BH₃⁷⁺ as a flat trigonal pyramid: a two-sided bound from Temple's inequality, with the next level bounded by Sturmians

An electron moves around these fixed nuclei, with positions (x, y, z) in bohr:
  1: charge 5 at (0, 0, 0.002)
  2: charge 1 at (0.221, 0, −0.094)
  3: charge 1 at (−0.11, 0.191, −0.094)
  4: charge 1 at (−0.11, −0.191, −0.094)
E is the ground-state energy. In atomic units, without the constant repulsion between the nuclei, H = −∇²/2 + V, where V is the sum over the nuclei of −(charge)/(distance from the nucleus). Write Δ for ∇².
A variational calculation with many Gaussians gives E ≈ −23.057 (computed). It guides the search, but the proof does not rely on it. The task is to bound E from both sides, without a basis set. Proved bounds are rounded outwards at each step, and the window comes from the printed bounds.

Let E₁ be the next level among states that are even in y, as the lowest one is. On these states (H − E)(H − E₁) ≥ 0, as no level lies between. For a trial state with mean ⟨H⟩ < E₁ and variance σ² = ⟨H²⟩ − ⟨H⟩², that gives
  ⟨H⟩ − σ²/(E₁ − ⟨H⟩) ≤ E ≤ ⟨H⟩ (Temple's inequality).
E₁ may be replaced by a proved lower bound that is still above ⟨H⟩, but not by a variational estimate, which is too high. So first bound E₁ from below.

Let T = (k² − ∇²)/2. By the Birman–Schwinger principle, H has as many levels below −k²/2 as −kT⁻¹V has eigenvalues above k. For one nucleus of charge Z, that operator's eigenvalues are Z/n, and its eigenfunctions are the Sturmians of shell n, which are hydrogen-like orbitals that all have the exponent k. Keep the shells n ≤ N on each nucleus, and raise its other eigenvalues to Z/(N + 1). In the inner product ⟨f|T|g⟩, that gives
  −kT⁻¹V ≤ C + F,
where the number C is the sum of Z/(N + 1) over the nuclei, and F is the sum of Z(1/n − 1/(N + 1)) times the projection on each shell that is kept. F has finite rank, so its eigenvalues are those of a small matrix of the Sturmians' overlaps. These are polynomials times exponentials, such as (1 + kR) exp(−kR) for two 1s Sturmians a distance R apart. If C plus F's second largest eigenvalue on these states is at most k, then E₁ ≥ −k²/2. Each step tries one more shell on each group of nuclei, up to N = 3, and keeps the best if it gains enough. Here are the smallest such k, rounded up, as shells are added, where N is listed for the groups of nuclei {1} and {2, 3, 4}:
  N | size of the matrix | C | k | F's two largest eigenvalues | −k²/2, rounded down
  1, 1 | 3 | 4.000 | 4.25 | 3.351, 0.241 | −9.1
  2, 1 | 6 | 3.167 | 4.17 | 4.195, 1.000 | −8.7
  1, 2 | 10 | 3.500 | 4.07 | 3.835, 0.563 | −8.3 (kept)
One more step, not shown, raises the bound by less than 5% of its distance from the computed E, so it is not kept. At k = 4.07, the condition was verified in interval arithmetic, which proves E₁ ≥ −8.3.

Terms that are alike share a coefficient, and are written as sums:
  Σ is over all the nuclei
  Σ_A is over nucleus 1
  Σ_B is over nuclei 2, 3 and 4
  Σ_K is over the pairs (1, 2), (1, 3) and (1, 4), 0.24 apart
Inside a sum, a is the electron's distance from the first nucleus and b from the second. So |∇a| = 1 and Δa = 2/a, and c = ∇a·∇b is the cosine of the angle between the directions to the two nuclei. Also r² = x² + y² + z².

Now take ψ = P, with P a combination of Slater-like functions, so that Hψ = VP − ΔP/2. The variance is the mean square of Hψ/ψ − ⟨H⟩, the deviation of the local energy. The tables of regions show where that is large, but do not steer the search. Each round scans a fixed list of functions, with exponents and constants sized from the variational calculation, skipping any that are nearly combinations of those in use. Of the candidates that do not raise ⟨H⟩ too far, it keeps the one that gives the least σ². The others shown are sampled afterwards, favouring a low σ² or ⟨H⟩ but leaving out near-ties with the one kept. These rounds are only computed, and the last state is then treated rigorously.

Using the computed E, draw an exponent at random near 0.9√(−2E), and round it. Start with equal orbitals on all the nuclei, P = Σ(exp(−6a)).
Then ⟨H⟩ ≈ −20.8 and σ² ≈ 250. Temple's correction is about 250/13 ≈ 19.

Round 1. The variance comes from these regions:
  region | probability | share of σ² | mean deviation there
  within 0.1 of nucleus 1 | 4% | 20% | −28
  within 0.1 of nucleus 2, 3 or 4 | 9% | 67% | 27
  in between | 83% | 13% | −1
  over 0.5 from every nucleus | 4% | under 0.5% | 0.6
Some of the candidates have these Laplacians:
  f = z² exp(−10√(0.2 + r²)), Δf = (2 + 100r²z²/(0.2 + r²) + 10r²z²/((0.2 + r²)√(0.2 + r²)) − 70z²/√(0.2 + r²)) exp(−10√(0.2 + r²)).
  f = Σ_K((b² − a²) exp(−10b)), Δf = Σ_K((20a²/b − 60b − 100a² + 40ac + 100b²) exp(−10b)).
  f = Σ_K(ab exp(−5a − 5b)), Δf = Σ_K((2a/b + 2b/a − 10a(2 + c) − 10b(2 + c) + 2c + 50ab(1 + c)) exp(−5a − 5b)).
  f = Σ_B(exp(−6a)), Δf = Σ_B((36 − 12/a) exp(−6a)).
  f = exp(−6√(0.05 + r²)), Δf = (36r²/(0.05 + r²) + 6r²/((0.05 + r²)√(0.05 + r²)) − 18/√(0.05 + r²)) exp(−6√(0.05 + r²)).
  f = Σ_K(exp(−4.8a − 1.2b)), Δf = Σ_K((−9.6/a − 2.4/b + 1.44(17 + 8c)) exp(−4.8a − 1.2b)).
With the coefficients that minimize σ² for each of the 66 candidates, the results include:
  function | its coefficient | ⟨H⟩ | σ²
  z² exp(−10√(0.2 + r²)) | 990 | −19.330 | 209
  Σ_K((b² − a²) exp(−10b)) | 7.8 | −22.181 | 91.9
  Σ_K(ab exp(−5a − 5b)) | 21 | −20.582 | 181
  Σ_B(exp(−6a)) | −0.91 | −22.983 | 10.8
  exp(−6√(0.05 + r²)) | 9.7 | −21.842 | 123
  Σ_K(exp(−4.8a − 1.2b)) | 19 | −23.007 | 1.97
Keep Σ_K(exp(−4.8a − 1.2b)). Rounded, P = Σ(exp(−6a)) + 20 Σ_K(exp(−4.8a − 1.2b)).
Then ⟨H⟩ ≈ −23.01 and σ² ≈ 2.0. Temple's correction is about 2.0/15 ≈ 0.13.

Round 2. The variance comes from these regions:
  region | probability | share of σ² | mean deviation there
  within 0.1 of nucleus 1 | 9% | 52% | −2.0
  within 0.1 of nucleus 2, 3 or 4 | 6% | 12% | −1.5
  in between | 82% | 27% | 0.2
  over 0.5 from every nucleus | 3% | 9% | 2.5
Some of the candidates have these Laplacians:
  f = Σ_K((a + b) exp(−3a − 3b)), Δf = Σ_K((2/a + 2/b − 24 − 6a/b − 6b/a + 18a + 18b − 12c + 18ac + 18bc) exp(−3a − 3b)).
  f = Σ_A(a² exp(−10a)), Δf = Σ_A((6 − 60a + 100a²) exp(−10a)).
  f = exp(−6√(0.2 + r²)), Δf = (36r²/(0.2 + r²) + 6r²/((0.2 + r²)√(0.2 + r²)) − 18/√(0.2 + r²)) exp(−6√(0.2 + r²)).
  f = z² exp(−10√(0.05 + r²)), Δf = (2 + 100r²z²/(0.05 + r²) + 10r²z²/((0.05 + r²)√(0.05 + r²)) − 70z²/√(0.05 + r²)) exp(−10√(0.05 + r²)).
  f = Σ_K(a² exp(−6b)), Δf = Σ_K((6 − 12a²/b + 36a² − 24ac) exp(−6b)).
With the coefficients that minimize σ² for each of the 65 candidates, the results include:
  function | its coefficient | ⟨H⟩ | σ²
  Σ_K((a + b) exp(−3a − 3b)) | −2.7 | −23.053 | 0.334
  Σ_A(a² exp(−10a)) | −81 | −23.026 | 1.18
  exp(−6√(0.2 + r²)) | −21 | −23.051 | 0.283
  z² exp(−10√(0.05 + r²)) | −130 | −23.014 | 1.83
  Σ_K(a² exp(−6b)) | −3.9 | −23.038 | 1.60
Keep exp(−6√(0.2 + r²)). Rounded, P = Σ(exp(−6a)) + 15 Σ_K(exp(−4.8a − 1.2b)) − 20 exp(−6√(0.2 + r²)).
Then ⟨H⟩ ≈ −23.051 and σ² ≈ 0.29. Temple's correction is about 0.29/15 ≈ 0.019.
One more round finds a smaller σ², but it is below the search's preset floor on σ², so that state is not kept, and the search stops.

For the last state kept, integration with interval arithmetic on boxes, with separate bounds at the nuclei and far away, gives −23.0524 ≤ ⟨H⟩ ≤ −23.0491 and σ² ≤ 0.291. Temple's correction is at most 0.291/14.7 ≤ 0.0198, which proves −23.0722 ≤ E ≤ −23.0491, a window of 0.023.